Electrons at fillings 1/4, 3/8 and 4/7 of graphene's N = 3 Landau level, with softened Coulomb repulsion

Spin-polarized electrons on the infinite plane are confined to graphene's N = 3 Landau level, with ν particles per flux quantum. Lengths are in magnetic lengths ℓ, and energies in e²/ℓ. The Coulomb law is softened over a length 0.8. The pair potential is v(r) = 1/√(r² + 0.64), with transform v̂(k) = 2π exp(−0.8k)/k. The level's form factor is F = 1 − (5/4)x + (1/4)x² − (1/96)x³, with x = k². We bound ε, the least interaction energy per particle less the uniform mean field, in this projected model.

Bounds are rounded outwards: lower ones and their terms down, and upper ones (the trial states' energies) up. Gaps and percentages come from the printed numbers.

The guiding centres Rⱼ have a structure factor s = ⟨|Σⱼ exp(ik·Rⱼ)|²⟩/N ≥ 0, averaged over angles and without the mean density's peak. Write x = k² and [f] = ∫s f exp(−x/2) dx. A particle has on average aₘ = 2ν − 2(−1)ᵐ + [Lₘ] ≥ 0 partners of relative angular momentum m, with Laguerre's Lₘ(x). The statistics make aₘ = 0 for even m. Pairs of holes can't be negative in number either, so aₘ ≥ 8 − 4/ν for odd m. With U = (1 − (5/4)x + (1/4)x² − (1/96)x³)² v̂/(4π), ε = ε₀ + [U]/2, where ε₀ = −½∫U exp(−x/2) dx = −0.20526, rounded down. Since s ≥ 0, any W ≤ U has [W] ≤ [U]. A certificate is a W whose moment the constraints bound from below. Interval arithmetic proves each inequality for all x > 0.

Those are the pair constraints. For three-fermion operators O, ⟨O†O + OO†⟩ ≥ 0 gives matrix conditions on the same unknowns. T2 is for a pair with odd m and a hole with angular momentum j about it, up to some m + j. Its diagonal is aₘ/4 + [ψ] ≥ 1, where ψ = 2(i!/(i + l)!) xˡ Lᵢ⁽ˡ⁾(x)² exp(−x/2), i = min(m, j) and l = |m − j|. T1 is for three particles, up to some total angular momentum, and starts with 3a₁ + a₃ ≥ 16 − 16/(3ν).

ν = 1/4.
W = 0.0127L₀ + 0.0031L₂ + 0.0049L₃ + 0.0066L₄ + 0.0061L₅ + 0.0034L₆ + 0.0012L₇ = 0.038 − 0.1066x + 0.1946x²/2 − 0.2023x³/6 + 0.1301x⁴/24 − 0.0517x⁵/120 + 0.0118x⁶/720 − 0.0012x⁷/5040 ≤ U

x | 0.5 | 1 | 2 | 4.5 | 7 | 10.4 | 15
U | 0.07641 | 0.00002 | 0.03881 | 0.01131 | 0.01956 | 0.1297 | 0.06513
W | 0.00514 | −0.00001 | 0.01823 | 0.01126 | 0.00114 | 0.1293 | −0.1977

So [W] = 0.0272 − 0.076ν + 0.0049a₃ + 0.0061a₅ + 0.0012a₇, and ε ≥ −0.20526 + 0.00410 = −0.20116.

ν = 3/8. Use T2 for m = 3 and j = 2, with ψ = (2/3)x(3 − 3x + (1/2)x²)² exp(−x/2). The optimum with pair constraints alone violates it, with a₃/4 + [ψ] = 0.869.
W = 0.0032L₀ − 0.00071L₂ + 0.00354L₃ + 0.0027L₄ + 0.00122L₅ + 0.00041L₆ + 0.00006L₇ + 0.00972ψ = 0.01042 − 0.02898x + 0.04572x²/2 − 0.03684x³/6 + 0.01705x⁴/24 − 0.00494x⁵/120 + 0.00083x⁶/720 − 0.00006x⁷/5040 + 0.00972ψ ≤ U

x | 0.5 | 1 | 2 | 4 | 5.7 | 8.6 | 15
U | 0.07641 | 0.00002 | 0.03881 | 0.02243 | 0.00015 | 0.07298 | 0.06513
W | 0.00758 | −0.00019 | 0.00967 | 0.01505 | 0.00013 | 0.07298 | 0.06465

So [W] = 0.01128 − 0.02084ν + 0.00111a₃ + 0.00122a₅ + 0.00006a₇ + 0.00972(a₃/4 + [ψ] − 1), and ε ≥ −0.20526 + 0.00173 = −0.20353.

ν = 4/7. Use T2 for m = 3 and j = 2, with ψ = (2/3)x(3 − 3x + (1/2)x²)² exp(−x/2). The optimum with pair constraints alone violates it, with a₃/4 + [ψ] = 0.887.
W = 0.0013L₀ − 0.00104L₂ + 0.002115L₃ + 0.00161L₄ + 0.00073L₅ + 0.00023L₆ + 0.00003L₇ + 0.00846ψ = 0.004975 − 0.015945x + 0.026345x²/2 − 0.021505x³/6 + 0.00976x⁴/24 − 0.00274x⁵/120 + 0.00044x⁶/720 − 0.00003x⁷/5040 + 0.00846ψ ≤ U

x | 0.5 | 1 | 2 | 4 | 7.2 | 10 | 15.2
U | 0.07641 | 0.00002 | 0.03881 | 0.02243 | 0.02503 | 0.1198 | 0.05728
W | 0.00567 | −0.00014 | 0.00707 | 0.00875 | 0.02493 | 0.1146 | 0.04951

So [W] ≥ 0.00198 + 0.00073(a₅ − 1) + 0.00003(a₇ − 1) + 0.00846(a₃/4 + [ψ] − 1), and ε ≥ −0.20526 + 0.00099 = −0.20427.

Upper bounds come from Hartree–Fock states. Uniform occupation gives νε₀, and each density wave adds its direct energy less its exchange.

State | ν = 1/4 | ν = 3/8 | ν = 4/7
uniform occupation | −0.0513 | −0.0769 | −0.1172
stripes | −0.1750 (period 6.7) | −0.1848 (period 6.6) | −0.1918 (period 6.6)
triangular Wigner crystal | −0.1764 | −0.1782 | −0.1870 (of holes)
triangular crystal of 2-particle bubbles | −0.1871 | −0.1852 | −0.1894 (of holes)
triangular crystal of 3-particle bubbles | −0.1736 | −0.1896 | −0.1937 (of holes)
triangular crystal of 4-particle bubbles | −0.1453 | −0.1836 | −0.1925 (of holes)
triangular crystal of 5-particle bubbles | −0.1109 | −0.1708 | −0.1871 (of holes)

Optimized lower bounds follow, first from the pair constraints up to a given m, and last with one group of them left out.

Constraints | ν = 1/4 | ν = 3/8 | ν = 4/7 | Time
s ≥ 0 alone | −0.2053 | −0.2053 | −0.2053 | –
m ≤ 1 | −0.2053 | −0.2053 | −0.2053 | 0.1 s
m ≤ 3 | −0.2053 | −0.2053 | −0.2053 | 0.1 s
m ≤ 5 | −0.2045 | −0.2049 | −0.2051 | 0.08 s
m ≤ 7 | −0.2011 | −0.2041 | −0.2047 | 0.09 s
m ≤ 11 | −0.2002 | −0.2040 | −0.2046 | 0.1 s
m ≤ 15 | −0.2001 | −0.2039 | −0.2046 | 0.1 s
m ≤ 19 | −0.2001 | −0.2039 | −0.2046 | 0.2 s
pairs and T1 to 15 | −0.2001 | −0.2029 | −0.2029 | 0.4 s
pairs and T2 to 4 | −0.2001 | −0.2036 | −0.2045 | 0.3 s
pairs and T2 to 10 | −0.1992 | −0.2006 | −0.2021 | 0.9 s
pairs and T1 to 15 and T2 to 16 | −0.1986 | −0.2000 | −0.2017 | 1.4 s
m ≤ 19 without the statistics' zeros | −0.2002 | −0.2041 | −0.2047 | –
m ≤ 19 without aₘ ≥ 0 | −0.2053 | −0.2053 | −0.2046 | –
m ≤ 19 without hole pairs | – | – | −0.2052 | –

With gaps relative to the best trial state's gain over uniform occupation:
At ν = 1/4, −0.1986 ≤ ε ≤ −0.1871 (8.5%); T1 and T2 close 12% of the gap that pairs leave.
At ν = 3/8, −0.2000 ≤ ε ≤ −0.1896 (9.2%); T1 and T2 close 27% of the gap that pairs leave.
At ν = 4/7, −0.2017 ≤ ε ≤ −0.1937 (10%); T1 and T2 close 27% of the gap that pairs leave.

The first amplitudes at the relaxations' optima are uncertified, and 0 means under 0.0005.

m | 1 | 3 | 5 | 7
pseudopotential Vₘ | 0.316 | 0.274 | 0.239 | 0.203
ν = 1/4: aₘ with pair constraints | 0.94 | 0 | 0 | 0
with T1 and T2 | 0.93 | 0 | 0 | 0
in the best trial state | 1.00 | 0.05 | 0.28 | 0.75
ν = 3/8: aₘ with pair constraints | 1.86 | 0.23 | 0 | 0.71
with T1 and T2 | 1.55 | 0.55 | 0.45 | 1.19
in the best trial state | 1.52 | 0.75 | 0.79 | 1.30
ν = 4/7: aₘ with pair constraints | 2.49 | 1.55 | 1.00 | 2.07
with T1 and T2 | 2.32 | 1.63 | 1.57 | 2.07
in the best trial state | 2.18 | 1.78 | 1.92 | 2.28